Ground state of a quantum graph with two independent loops and six Dirichlet ends

The wires are AB, AC, BD, CE, EF, EM, FG, FH, FI, GI, HJ, HK, KL, KM, AO, BO, CO, GO, IO, MO of length 1. On each, the Hamiltonian is −d²/dx². At an end marked O, ψ = 0. At the vertices A to M, ψ is continuous and its outgoing slopes add up to zero. Bound the lowest level λ₁.

Bounds are rounded outwards (lower ones down, upper ones up), and the tabulated energies are rounded up. Gaps come from the printed bounds.

The total length is 20, and cutting BD, HJ or KL would isolate a part from O, so rearrangement onto an interval with one free end gives λ₁ ≥ π²/1600 ≥ 0.00616.

The torsion function w solves −w″ = 1. Its vertex values, named after the vertices, obey Σ(own − neighbour's)/ℓ = Σℓ/2, summed over a vertex's wires, of lengths ℓ:

6A − 2B − 2C = 3
−2A + 6B − 2D = 3
−2A + 6C − 2E = 3
−2B + 2D = 1
−2C + 6E − 2F − 2M = 3
−E + 4F − G − H − I = 2
−2F + 6G − 2I = 3
−2F + 6H − 2J − 2K = 3
−2F − 2G + 6I = 3
−2H + 2J = 1
−2H + 6K − 2L − 2M = 3
−2K + 2L = 1
−2E − 2K + 6M = 3

So (A, B, C, D, E, F, G, H, I, J, K, L, M) = (688, 680, 880, 848, 1448, 1606, 1055, 2194, 1055, 2362, 2110, 2278, 1354)/336.

wire | ℓ | w, with x from the first end | maximum | ∫w | ∫w²
AB | 1 | 43/21 + 10x/21 − x²/2 | 2.161 at x = 10/21 | 89/42 | 4.49
AC | 1 | 43/21 + 15x/14 − x²/2 | 55/21 at C | 29/12 | 5.87
BD | 1 | 85/42 + x − x²/2 | 53/21 at D | 33/14 | 5.58
CE | 1 | 55/21 + 46x/21 − x²/2 | 181/42 at E | 149/42 | 12.83
EF | 1 | 181/42 + 163x/168 − x²/2 | 4.780 at x = 163/168 | 4.628 | 21.44
EM | 1 | 181/42 + 37x/168 − x²/2 | 4.334 at x = 37/168 | 4.253 | 18.10
FG | 1 | 803/168 − 383x/336 − x²/2 | 4.780 at F | 4.043 | 16.57
FH | 1 | 803/168 + 9x/4 − x²/2 | 6.530 at H | 241/42 | 33.18
FI | 1 | 803/168 − 383x/336 − x²/2 | 4.780 at F | 4.043 | 16.57
GI | 1 | 1055/336 + x/2 − x²/2 | 3.265 at x = 1/2 | 3.223 | 10.39
HJ | 1 | 1097/168 + x − x²/2 | 7.030 at J | 6.863 | 47.12
HK | 1 | 1097/168 + x/4 − x²/2 | 6.561 at x = 1/4 | 6.488 | 42.10
KL | 1 | 1055/168 + x − x²/2 | 6.780 at L | 6.613 | 43.76
KM | 1 | 1055/168 − 7x/4 − x²/2 | 6.280 at K | 110/21 | 27.86
AO | 1 | 43/21 − 65x/42 − x²/2 | 43/21 at A | 31/28 | 1.58
BO | 1 | 85/42 − 32x/21 − x²/2 | 85/42 at B | 23/21 | 1.54
CO | 1 | 55/21 − 89x/42 − x²/2 | 55/21 at C | 39/28 | 2.51
GO | 1 | 1055/336 − 887x/336 − x²/2 | 3.140 at G | 1.653 | 3.56
IO | 1 | 1055/336 − 887x/336 − x²/2 | 3.140 at I | 1.653 | 3.56
MO | 1 | 677/168 − 593x/168 − x²/2 | 4.030 at M | 2.098 | 5.76

For a positive function, the least value of −w″/w is a lower bound (Barta), so λ₁ ≥ 1/max w ≥ 0.1422. As a trial state, w gives λ₁ ≤ ∫w/∫w² ≈ 70.57/324.4, at most 0.2176.

Grounding one more vertex (ψ = 0 there) gives a lowest level of at most λ₂. The new torsion function peaks at 273/40 for A, 6.952 for B, 51/8 for C, 6.993 for D, 39/8 for E, 4.018 for F, 5.752 for G, 2.492 for H, 5.752 for I, 4.370 for J, 2.906 for K, 4.706 for L and 4.701 for M. With H grounded it has A = 647/367, B = 1381/734, C = 700/367, D = 874/367, E = 1805/734, F = 729/367, G = 2559/1468, I = 2559/1468, J = 1/2, K = 731/367, L = 1829/734, M = 728/367 and peaks at L, so Barta gives λ₂ ≥ 0.401.

With more digits, the energy of w is 70.571/324.36 ≈ 0.21757, and its variance is 20/324.36 − 0.21757² ≈ 0.014323. Temple's bound is 0.21757 − 0.014323/(0.401 − 0.21757), so λ₁ ≥ 0.1394, no better than Barta's 0.1422. Each further step solves −v″ = w and replaces w by v. The table gives its energy and variance, and Temple's bound both with λ₂ ≥ 0.401 and with λ₂ ≥ 0.624, which an exact count of levels proves.

step | upper | variance | lower, with 0.401 | with 0.624 | smaller gap/upper | time so far
1 | 0.21758 | 0.014323 | 0.1394 | 0.1823 | 16% | 1 ms
2 | 0.20126 | 0.000760 | 0.1974 | 0.1994 | 0.92% | 5 ms
3 | 0.199703 | 7.4×10⁻⁵ | 0.19933 | 0.19952 | 0.092% | 8 ms
4 | 0.199549 | 7.4×10⁻⁶ | 0.199512 | 0.199531 | 0.0090% | 10 ms